Closing an energy window from both sides: 10 electrons in 8 orbitals of the molecule CC=C=S with its C2–C3–S angle at 160°

The molecule C₃H₄S (SMILES CC=C=S, with its heavy atoms numbered from the left), with its C2–C3–S angle set to 160°. Its heavy atoms lie in the xy plane. Bond lengths in Å: C2–C3 1.30; C3–S 1.56. We keep 10 electrons in 8 localized RHF/6-31G orbitals, and freeze the other 28. Filled in the mean field: 1 = σ(C3–S), 2 = s(S), 3 = πz(C2–C3), 4 = π(C3–S), 5 = pz(S). Empty: 6 = π*(C3–S), 7 = πz*(C2–C3), 8 = σ*(C3–S).

H = Σ h_pq E_pq + ½ Σ (pq|rs)(E_pq E_rs − δ_qr E_ps), where E_pq = a_p†a_q + b_p†b_q, and a and b annihilate up and down electrons. Our bounds are for this finite model, defined by these rounded integrals, with h_pq = h_qp, (pq|rs) = (qp|rs) = (rs|pq) and all others zero. Repulsion integrals under 15 were replaced by their mean field. All energies are in millihartree.
h11 = −4714, h22 = −3949, h33 = −3103, h44 = −3704, h55 = −3624, h66 = −3489, h77 = −2901, h88 = −3552, h12 = −249, h18 = −12, h24 = −19, h28 = 271, h35 = −231, h37 = 552, h46 = 1, h57 = −130, h68 = −2
(11|11) = 684, (11|22) = 365, (11|33) = 375, (11|44) = 447, (11|55) = 404, (11|66) = 477, (11|77) = 404, (11|88) = 570, (22|22) = 562, (22|33) = 203, (22|44) = 390, (22|55) = 447, (22|66) = 330, (22|77) = 235, (22|88) = 413, (33|33) = 469, (33|44) = 288, (33|55) = 242, (33|66) = 377, (33|77) = 462, (33|88) = 335, (44|44) = 409, (44|55) = 371, (44|66) = 397, (44|77) = 306, (44|88) = 421, (55|55) = 444, (55|66) = 330, (55|77) = 269, (55|88) = 404, (66|66) = 479, (66|77) = 394, (66|88) = 444, (77|77) = 479, (77|88) = 366, (88|88) = 532
(13|13) = 23, (14|14) = 50, (15|15) = 31, (16|16) = 31, (17|17) = 27, (18|18) = 124, (24|24) = 55, (25|25) = 83, (26|26) = 38, (28|28) = 55, (37|37) = 135, (45|45) = 18, (46|46) = 113, (48|48) = 23, (57|57) = 37, (58|58) = 23, (68|68) = 34, (78|78) = 22
(11|12) = 17, (11|18) = 74, (11|28) = −84, (11|35) = 47, (11|37) = −125, (11|46) = 55, (22|18) = −77, (22|28) = 37, (22|37) = −45, (22|46) = −104, (22|57) = 76, (33|18) = 85, (33|28) = −42, (33|46) = 95, (33|57) = −63, (33|68) = 15, (44|12) = 16, (44|28) = −36, (44|35) = 24, (44|37) = −68, (44|57) = 21, (55|12) = 20, (55|18) = −51, (55|28) = −21, (55|35) = 19, (55|37) = −49, (55|46) = −58, (55|57) = 57, (66|18) = 74, (66|28) = −45, (66|35) = 26, (66|37) = −90, (66|46) = 76, (66|57) = −15, (77|18) = 87, (77|28) = −43, (77|46) = 88, (77|57) = −58, (88|18) = 40, (88|28) = −48, (88|35) = 35, (88|37) = −106, (88|46) = 18
(12|18) = −21, (12|28) = −20, (13|15) = 18, (13|17) = −23, (13|38) = 15, (13|78) = −20, (14|16) = 21, (14|24) = 22, (14|26) = −22, (14|68) = 34, (15|25) = 26, (15|58) = −20, (15|78) = −17, (16|48) = 18, (16|68) = 21, (17|38) = −16, (17|78) = 22, (18|28) = −17, (18|37) = −43, (18|46) = 89, (18|57) = −42, (24|26) = −45, (24|48) = −16, (25|27) = 30, (25|58) = −20, (28|37) = 17, (28|46) = −22, (35|37) = −37, (37|46) = −29, (38|78) = −15, (46|57) = −46

We want a narrow window on the energy E of the lowest singlet. Is the lower bound or the trial state more at fault? The variational 2-RDM (two-electron reduced density matrix) lower bound, or bootstrap, is a semidefinite program. Its unknowns are the one- and two-body moments (expectation values), and it minimizes ⟨H⟩ under conditions that the true state meets. The moments that it finds, the minimizer, need not be those of any state. They can be taken real, and averaged over spin rotations and the changes of orbitals' signs that leave H unchanged. We start with the sum rules ⟨N⟩ = 10, ⟨E_pq N⟩ = 10⟨E_pq⟩ and ⟨S²⟩ = 0, and with ⟨O†O⟩ ≥ 0 for every O that removes two electrons (the P condition), adds two (Q) or moves one (G). At each step we try further conditions, going on to larger ones, up to a limit, if none gains much. We shortlist them by their results, and from that list keep the cheapest that gains at least nine tenths as much as the best. We then try some larger trial states, and take the smallest that would gain more than that condition did. As if full CI were out of reach, we allow at most 999 coefficients.

For orbital 1, say, α1 = a1†a1, β1 = b1†b1, α1′ = 1 − α1, n1 = E11, m1 = 2 − n1, S1 is its spin, and s1 and d1 project on single and double occupation. A configuration lists the number of electrons in each orbital. The upper bound comes from a cheap configuration-interaction (CI) trial state, here CI in the configurations 22222000, 22022020, 22202200, 12212101, 22211110, 02222002, 12221011 and 22112110, at −22079.224. Its main configurations, with their weights rounded down, are 22222000 94.4%, 22022020 2.4%, 22202200 1.5%, 12212101 0.66%, 22211110 0.39%, 02222002 0.25%. We start from the minimizer's likeliest configuration, and add others, now and later, in order of their gains in perturbation theory. Numbers are computed in floating point unless they are called proved. Proved bounds are rounded outwards. Unproved energies and gains can be off by 1 in their last digit, as we round them so that they add up. Working uses the printed numbers, an expectation value given without working uses the unrounded moments, and a 0 may be a small number rounded.

Step 1. P, Q and G give −22105.572, which leaves a gap of 26.348. We show a few of the moments, rounded, in units of 10⁻⁴. We mostly pick ones that differ a lot from the trial state's, or that a test below depends on.
moment | meaning | trial state | minimizer
d7 | πz*(C2–C3) doubly occupied | 247 | 353
n6 | electrons in π*(C3–S) | 426 | 809
m3n6 | holes in πz(C2–C3) times electrons in π*(C3–S) | 9 | 429
m3n7 | holes in πz(C2–C3) times electrons in πz*(C2–C3) | 998 | 1326
m5n7 | holes in pz(S) times electrons in πz*(C2–C3) | 54 | 408
S5·S7 | spin correlation of pz(S) and πz*(C2–C3) | −41 | −67
E81E73 | electrons from σ(C3–S) to σ*(C3–S) and from πz(C2–C3) to πz*(C2–C3) | 0 | 677
Against the trial state, the minimizer changes the terms of H that move no electrons by +41.13. Among the others, it saves most on moving two electrons from σ(C3–S) and πz(C2–C3) to πz*(C2–C3) and σ*(C3–S) (−7.78), then an electron from π(C3–S) to π*(C3–S) (−5.97), then two electrons from π(C3–S) and pz(S) to π*(C3–S) and πz*(C2–C3) (−5.93).
With K = n6 + n7 + n8 electrons excited, ⟨K(K − 1)⟩/⟨K⟩ would be 1 for double excitations alone. It is 1.00 in the trial state and 1.74 in the minimizer, whose excitations come in larger bunches.

Erdahl's T1 condition is ⟨O†O + OO†⟩ ≥ 0 for any sum O of products of three annihilators. The three-body terms cancel. T2 is like T1, but for products of a creator followed by two annihilators. The negative eigenvalues of the whole T1 matrix, over spin orbitals, add up to −1891 in those units, with most weight on products of the orbitals 367 (11%), 347 (6%), 357 (6%) and 178 (5%). Those of T2 add up to −11243, led by 3†57 (3%), 3†37 (2%), 7†37 (2%) and 3†18 (2%).

To find the numbered tests, we scan thousands of simple inequalities at the minimizer, and pick a few that it breaks, favouring short ones with a large estimated gain.

(1) X = α3′ + α5′ − α7 takes integer values, so X(X − 1) ≥ 0.
⟨½X(X − 1)⟩ = ⟨α7 + α3′α5′ − α3′α7 − α5′α7⟩ = 392 + 54 − 334 − 125 = −13, which is impossible. The trial state gives 0.

(2) The spin of pz(S) can couple to πz*(C2–C3) only while that holds one electron, and S5·S7 is −¾ in a singlet and ¼ in a triplet. So S5·S7 ≥ −¾ s7.
⟨¾ s7 + S5·S7⟩ = ¾(78) + (−67) = −8.5, which is impossible. The trial state gives 7.

T2′ extends T2 by letting each of its two squares add its own single annihilators, on any of the same orbitals, to O. Braces limit O to some orbitals. Three sets in braces give the orbitals for each of O's three factors. Doublet or quartet limits O to that spin. We can ask that a few orbitals have a positive reduced density matrix, with only the electron numbers and spins that the other orbitals can complete. Its higher moments are new unknowns, shared with any other condition on those orbitals.
A condition's cost is its number of Lagrange multipliers: one for an equation or inequality, and r(r + 1)/2 for each spin block with r rows, which makes 6304 for P, Q and G. Its least eigenvalue is that of its matrix at the current minimizer, in the moments' units, with a row for each distinct product of operators. Its gain is the rise in the bound when we add it and solve again. A density matrix has a row for each allowed state. Higher moments are chosen to make the least eigenvalue as large as possible, even where kept conditions share them.
To search for good orbitals for a type of condition, we estimate the gains of many choices, solve with up to three of the most promising, and list the best. Other candidates may just take the orbitals of a numbered test. In all we solve with 10 conditions, and list 6.
condition | cost | least eigenvalue | gain
(1) alone | 1 | – | 0.147
density matrix of {5,7} | 15 | −1.5 | 0.031
doublet T2 on {1,2,8}†{3,5}{3,7} | 231 | −40 | 1.019
T2′ on {1,2,8}†{3,7}{3,7} | 259 | −27 | 0.180
T2 on {3,5,7} | 423 | −57 | 0.377
T1 on {3,5,7}{3,5,6,7}{4,5,6,7} | 685 | −49 | 1.002
We keep doublet T2 on {1,2,8}†{3,5}{3,7}, and the gap falls to 25.329.

We can also lower the upper bound. The trial state has 12 coefficients, one for each spin-adapted configuration, and we try some with more.
trial state | coefficients | fall in energy
CI with no singly occupied orbital (DOCI) | 56 | −14.206
multireference CISD (up to two electrons moved from 22222000 or 22022020) | 228 | 14.734
CISDT (up to three electrons moved from 22222000) | 466 | 14.342
CI with at most two singly occupied orbitals | 476 | −10.251
We move to multireference CISD (up to two electrons moved from 22222000 or 22022020), at −22093.958, and the gap falls to 10.595.

Step 2.
moment | meaning | trial state | minimizer
n6 | electrons in π*(C3–S) | 539 | 755
m1n8 | holes in σ(C3–S) times electrons in σ*(C3–S) | 233 | 376
m3n6 | holes in πz(C2–C3) times electrons in π*(C3–S) | 44 | 305
m5n8 | holes in pz(S) times electrons in σ*(C3–S) | 25 | 118
E64E75 | electrons from π(C3–S) to π*(C3–S) and from pz(S) to πz*(C2–C3) | 1344 | 1901
⟨K(K − 1)⟩/⟨K⟩ is 1.61, against 1.03 in the trial state.

The negative eigenvalues of T1 add up to −1612, led by 367 (12%), 347 (5%), 346 (4%) and 348 (4%). Those of T2 add up to −9695, led by 3†57 (3%), 6†18 (2%), 7†48 (2%) and 6†48 (2%).

(3) X = α1′ + α2′ + β5′ − α8 takes integer values, so X(X − 1) ≥ 0.
⟨½X(X − 1)⟩ = ⟨α8 + α1′α2′ + α1′β5′ − α1′α8 + α2′β5′ − α2′α8 − β5′α8⟩ = 149 + 7 + 9 − 113 + 1 − 36 − 32 = −15, which is impossible. The trial state gives 9.7. Mixing in 15/24.7 ≈ 61% of the trial state would repair it, so alone it can close at most that much of the gap.

(4) This tests the amplitude for moving two electrons from π(C3–S) and pz(S) to π*(C3–S) and πz*(C2–C3) with the T1 operators u = a3a6a7, v = a3a4a7 and w = a3a4a5, writing (u,v) for ⟨u†v + vu†⟩.
(u,u) = ⟨α3α6α7 + α3′α6′α7′⟩ = ⟨α3′ − α3′α6 − α3′α7 + α6α7⟩ = 337 − 74 − 328 + 81 = 16
(v,v) = ⟨α3α4α7 + α3′α4′α7′⟩ = ⟨α7 + α3′α4′ − α3′α7 − α4′α7⟩ = 420 + 20 − 328 − 53 = 59
(w,w) = ⟨α3α4α5 + α3′α4′α5′⟩ = ⟨1 − α3′ − α4′ − α5′ + α3′α4′ + α3′α5′ + α4′α5′⟩ = 10000 − 337 − 329 − 124 + 20 + 38 + 34 = 9302
(u,v) = ⟨−a6†a4α3′ + a6†a4α7⟩ = −10 + (−17) = −27
(u,w) = ⟨a6†a7†a5a4⟩ = 508
(v,w) = ⟨a7†a5 − a7†a5α3′ − a7†a5α4′⟩ = −218 − 6 − 49 = −273
For O = 20u + 4v − w, (O,O) = 400(16) + 16(59) + 9302 + 160(−27) − 40(508) − 8(−273) = −5810, which is impossible. The trial state gives 2876. So alone it can close at most 5810/8686 ≈ 67% of the gap.

We solve with 19 conditions, and list 9. From a long list like this one we also drop some at random, but never the best of all.
condition | cost | least eigenvalue | gain
(4) alone | 1 | – | 0.074
(3) alone | 1 | – | 0.099
T1 on {3}{4,6}{5,7} | 46 | −33 | 0.102
T1 on {1,3,5,7} | 220 | −23 | 0.255
T1 on {3,5,7}{3,5,6,7}{4,5,6,7} | 685 | −42 | 0.385
density matrix of {1,4,6,8} | 902 | −1.2 | 1.198
density matrix of {1,2,5,8} | 902 | −0.50 | 0.389
T2′ on {1,4,6,8}†{1,4,8}{1,6,8} | 2380 | −50 | 0.686
T1 on {1,2,3,5,7,8} | 2695 | −42 | 0.926
We keep the density matrix of {1,4,6,8}, and the gap falls to 9.397.

trial state | coefficients | fall in energy
the same CI with 22201210, 02202202 and 12201211 added | 232 | 1.344
the same CI with 22201210, 02202202, 12201211, 22210120, 12202201, 02211112, 12211111 and 12102211 added | 243 | 2.342
multireference CISD (up to two electrons moved from 22222000, 22022020 or 22202200) | 317 | 2.123
CISDTQ (up to four electrons moved from 22222000) | 901 | 3.259
We move to the same CI with 22201210, 02202202 and 12201211 added, at −22095.302, and the gap falls to 8.053.

Step 3.
moment | meaning | trial state | minimizer
n6 | electrons in π*(C3–S) | 584 | 763
m3n6 | holes in πz(C2–C3) times electrons in π*(C3–S) | 45 | 245
m3n7 | holes in πz(C2–C3) times electrons in πz*(C2–C3) | 1203 | 1278
m5n7 | holes in pz(S) times electrons in πz*(C2–C3) | 166 | 348
E74E65 | electrons from π(C3–S) to πz*(C2–C3) and from pz(S) to π*(C3–S) | −750 | −1141
Against the trial state, the minimizer changes the terms of H that move no electrons by +15.79. Among the others, it saves most on moving two electrons from π(C3–S) and pz(S) to π*(C3–S) and πz*(C2–C3) (−3.23), then two electrons from σ(C3–S) and πz(C2–C3) to πz*(C2–C3) and σ*(C3–S) (−2.34), then an electron from π(C3–S) to π*(C3–S) (−2.07).
⟨K(K − 1)⟩/⟨K⟩ is 1.42, against 1.06 in the trial state.

The negative eigenvalues of T1 add up to −1118, led by 367 (9%), 578 (8%), 347 (6%) and 577 (5%). Those of T2 add up to −6292, led by 3†57 (4%), 5†37 (2%), 3†37 (2%) and 5†34 (2%).

(5) This tests the amplitude for moving two electrons from π(C3–S) and pz(S) to π*(C3–S) and πz*(C2–C3) with the T1 operators u = a3a6a7, v = a3a5a6 and w = a3a4a5.
(u,u) = ⟨α3α6α7 + α3′α6′α7′⟩ = ⟨α3′ − α3′α6 − α3′α7 + α6α7⟩ = 331 − 64 − 325 + 75 = 17
(v,v) = ⟨α3α5α6 + α3′α5′α6′⟩ = ⟨α6 + α3′α5′ − α3′α6 − α5′α6⟩ = 381 + 41 − 64 − 61 = 297
(w,w) = ⟨α3α4α5 + α3′α4′α5′⟩ = ⟨1 − α3′ − α4′ − α5′ + α3′α4′ + α3′α5′ + α4′α5′⟩ = 10000 − 331 − 328 − 118 + 10 + 41 + 31 = 9305
(u,v) = ⟨a7†a5α3′ − a7†a5α6⟩ = 3 − 50 = −47
(u,w) = ⟨a6†a7†a5a4⟩ = 492
(v,w) = ⟨−a6†a4 + a6†a4α3′ + a6†a4α5′⟩ = −248 + 8 + (−28) = −268
For O = 19u + 2v − w, (O,O) = 361(17) + 4(297) + 9305 + 76(−47) − 38(492) − 4(−268) = −4566, which is impossible. The trial state gives 2414.

(6) This tests the amplitude for moving a pair from πz(C2–C3) to πz*(C2–C3) with the T2 operators u = b3†a5a7, v = b5†a3a7 and w = b7†a3a5.
(u,u) = ⟨β3′α5α7 + β3α5′α7′⟩ = ⟨α5′ − β3′α5′ + β3′α7 − α5′α7⟩ = 118 − 44 + 314 − 115 = 273
(v,v) = ⟨α3β5′α7 + α3′β5α7′⟩ = ⟨α3′ − α3′β5′ − α3′α7 + β5′α7⟩ = 331 − 44 − 325 + 59 = 21
(w,w) = ⟨α3α5β7′ + α3′α5′β7⟩ = ⟨1 − α3′ − α5′ − β7 + α3′α5′ + α3′β7 + α5′β7⟩ = 10000 − 331 − 118 − 410 + 41 + 314 + 59 = 9555
(u,v) = ⟨−a5†b5†b3a3⟩ = −73
(u,w) = ⟨a7†b7†b3a3⟩ = −1681
(v,w) = ⟨−a7†b7†b5a5⟩ = 448
For O = 11u − 2v + 2w, (O,O) = 121(273) + 4(21) + 4(9555) − 44(−73) + 44(−1681) − 8(448) = −2999, which is impossible. The trial state gives 671.

We solve with 12 conditions, and list 8.
condition | cost | least eigenvalue | gain
(5) with any coefficients | 6 | −12 | 0.128
T1 on {3}{4,6}{5,7} | 46 | −13 | 0.158
(6) for every choice of orbitals | 168 | – | 0.084
T2 on {3,5,7}†{3,5}{5,7} | 276 | −24 | 0.182
density matrix of {1,3,5,7} | 902 | −1.0 | 0.862
T1 on {1,2,3,5,7,8} | 2695 | −29 | 0.748
T1 on {1,3,4}{1,5,6,7}{3,5,7,8} | 3063 | −19 | 0.636
T2′ on {1,3,5,7,8}†{3,5,7}{5,7,8} | 3705 | −48 | 0.633
We keep the density matrix of {1,3,5,7}, and the gap falls to 7.191.

trial state | coefficients | fall in energy
the same CI with 22210120, 02211112 and 12202201 added | 236 | 0.712
the same CI with 22210120, 02211112, 12202201, 12102211, 12211111, 21202201, 11202202 and 12210121 added | 247 | 1.275
multireference CISD (up to two electrons moved from 22222000, 22022020 or 22202200) | 317 | 0.779
CISDTQ (up to four electrons moved from 22222000) | 901 | 1.915
We move to the same CI with 22210120, 02211112, 12202201, 12102211, 12211111, 21202201, 11202202 and 12210121 added, at −22096.577, and the gap falls to 5.916.

Step 4. The unit is now 10⁻⁵.
moment | meaning | trial state | minimizer
m3n6 | holes in πz(C2–C3) times electrons in π*(C3–S) | 465 | 2245
m5n7 | holes in pz(S) times electrons in πz*(C2–C3) | 1953 | 2652
S5·S6 | spin correlation of pz(S) and π*(C3–S) | −11 | −248
E71E83 | electrons from σ(C3–S) to πz*(C2–C3) and from πz(C2–C3) to σ*(C3–S) | 1731 | 3617
E74E65 | electrons from π(C3–S) to πz*(C2–C3) and from pz(S) to π*(C3–S) | −7974 | −12051
⟨K(K − 1)⟩/⟨K⟩ is 1.40, against 1.08 in the trial state.

The negative eigenvalues of T1 add up to −7911, led by 367 (11%), 178 (4%), 347 (4%) and 278 (4%). Those of T2 add up to −46706, led by 7†18 (2%), 3†28 (2%), 3†37 (2%) and 4†37 (2%).

(7) X = α6 + α7 − α3′ − α5′ takes integer values, so X(X − 1) ≥ 0.
⟨½X(X − 1)⟩ = ⟨α3′ + α5′ + α3′α5′ − α3′α6 − α3′α7 − α5′α6 − α5′α7 + α6α7⟩ = 3296 + 1032 + 96 − 586 − 3222 − 430 − 944 + 699 = −59, which is impossible. The trial state gives 49. So alone it can close at most 59/108 ≈ 55% of the gap.

We solve with 10 conditions, and list 6.
condition | cost | least eigenvalue | gain
(7) alone | 1 | – | 0.059
T2 on {2,4,8} | 423 | −34 | 0.020
density matrix of {3,5,6,7} | 902 | −3.1 | 0.139
density matrix of {1,2,6,8} | 902 | −3.7 | 0.880
T1 on {1,2,3,5,7,8} | 2695 | −232 | 0.331
T1 on {5,7,8}{1,3,4,5,6}{1,3,4,7,8} | 4237 | −206 | 0.369
We keep the density matrix of {1,2,6,8}, and the gap falls to 5.036.

trial state | coefficients | fall in energy
the same CI with 12220021, 02112112 and 20202202 added | 251 | 0.173
the same CI with 12220021, 02112112, 20202202, 21211111, 20212102, 10222201, 02201212 and 21102211 added | 261 | 0.376
CISDTQ (up to four electrons moved from 22222000) | 901 | 0.640
The condition gained more, so the trial state stays.

Step 5. The unit is now 10⁻⁴.
moment | meaning | trial state | minimizer
m3m4 | holes in πz(C2–C3) times holes in π(C3–S) | 45 | 192
m3n6 | holes in πz(C2–C3) times electrons in π*(C3–S) | 46 | 254
n6n7 | electrons in π*(C3–S) times electrons in πz*(C2–C3) | 125 | 328
E71E83 | electrons from σ(C3–S) to πz*(C2–C3) and from πz(C2–C3) to σ*(C3–S) | 173 | 402
E81E64 | electrons from σ(C3–S) to σ*(C3–S) and from π(C3–S) to π*(C3–S) | −1684 | −1761
Against the trial state, the minimizer changes the terms of H that move no electrons by +11.00. Among the others, it saves most on moving two electrons from σ(C3–S) and π(C3–S) to π*(C3–S) and σ*(C3–S) (−1.63), then two electrons from σ(C3–S) and πz(C2–C3) to πz*(C2–C3) and σ*(C3–S) (−1.50), then two electrons from π(C3–S) and pz(S) to π*(C3–S) and πz*(C2–C3) (−1.42).
⟨K(K − 1)⟩/⟨K⟩ is 1.43, against 1.08 in the trial state.

The negative eigenvalues of T1 add up to −684, led by 367 (7%), 568 (6%), 347 (6%) and 178 (5%). Those of T2 add up to −3994, led by 3†37 (2%), 7†18 (2%), 4†58 (2%) and 7†38 (2%).

We solve with 13 conditions, and list 9.
condition | cost | least eigenvalue | gain
T2 on {1,2,3} | 423 | 1.9 | 0.000
density matrix of {1,3,7,8} | 902 | −0.29 | 0.274
doublet T2 on {3,5,7}†{1,2,8}{3,5,7} | 1485 | −16 | 0.257
T1 on {5,7,8}{1,3,4,5,6}{1,3,4,7,8} | 4237 | −18 | 0.253
T1 on {6,7,8}{1,3,6,7,8}{1,2,3,4,5,7,8} | 5854 | −21 | 0.150
T1 on {1,2,3,5,6,7,8} | 6958 | −26 | 0.472
T2′ on {1,3,4,5,6,7,8}†{3,7,8}{1,3,5,7,8} | 15057 | −45 | 0.665
doublet T2 on {1,3,4,5,6,7,8}†{1,3,5,7,8}{1,3,5,7,8} | 15400 | −36 | 0.694
all of T1 | 15792 | −35 | 1.038
We keep all of T1, and the gap falls to 3.998.

trial state | coefficients | fall in energy
the same CI with 12220021, 02112112 and 20202202 added | 251 | 0.173
the same CI with 12220021, 02112112, 20202202, 21211111, 20212102, 10222201, 02201212 and 21102211 added | 261 | 0.376
CISDTQ (up to four electrons moved from 22222000) | 901 | 0.640
The condition gained more, so the trial state stays.

We stop here, at our limit of five steps.

These five additions cost 18729. Leaving out each addition in turn would lose 0.036, 0.436, 0.312, 0.451 and 1.038. For comparison, with the last trial state, P, Q and G would leave 5.328 with all of T1 at a cost of 15792, or 1.132 with all of T2′ at a cost of 164856.

For the conditions that we kept, the Lagrange multipliers write H as a constant plus terms with nonnegative expectation values (a sum-of-squares certificate, too long to print). Rounding them and the trial state, checking in exact arithmetic and rounding the result outwards proves −22100.576 ≤ E ≤ −22096.577.
Evaluating the certificate in the trial state shows where the remaining gap is, rounded so as to add up: 0.523 in Q, 1.791 in G, 0.159 in doublet T2 on {1,2,8}†{3,5}{3,7}, 0.195 in the density matrix of {1,4,6,8}, 0.163 in the density matrix of {1,3,5,7}, 0.226 in the density matrix of {1,2,6,8} and 0.941 in all of T1. The other condition has under 0.001. Full CI, which is affordable here, gives −22097.385, so 0.808 of the gap is the trial state's own error.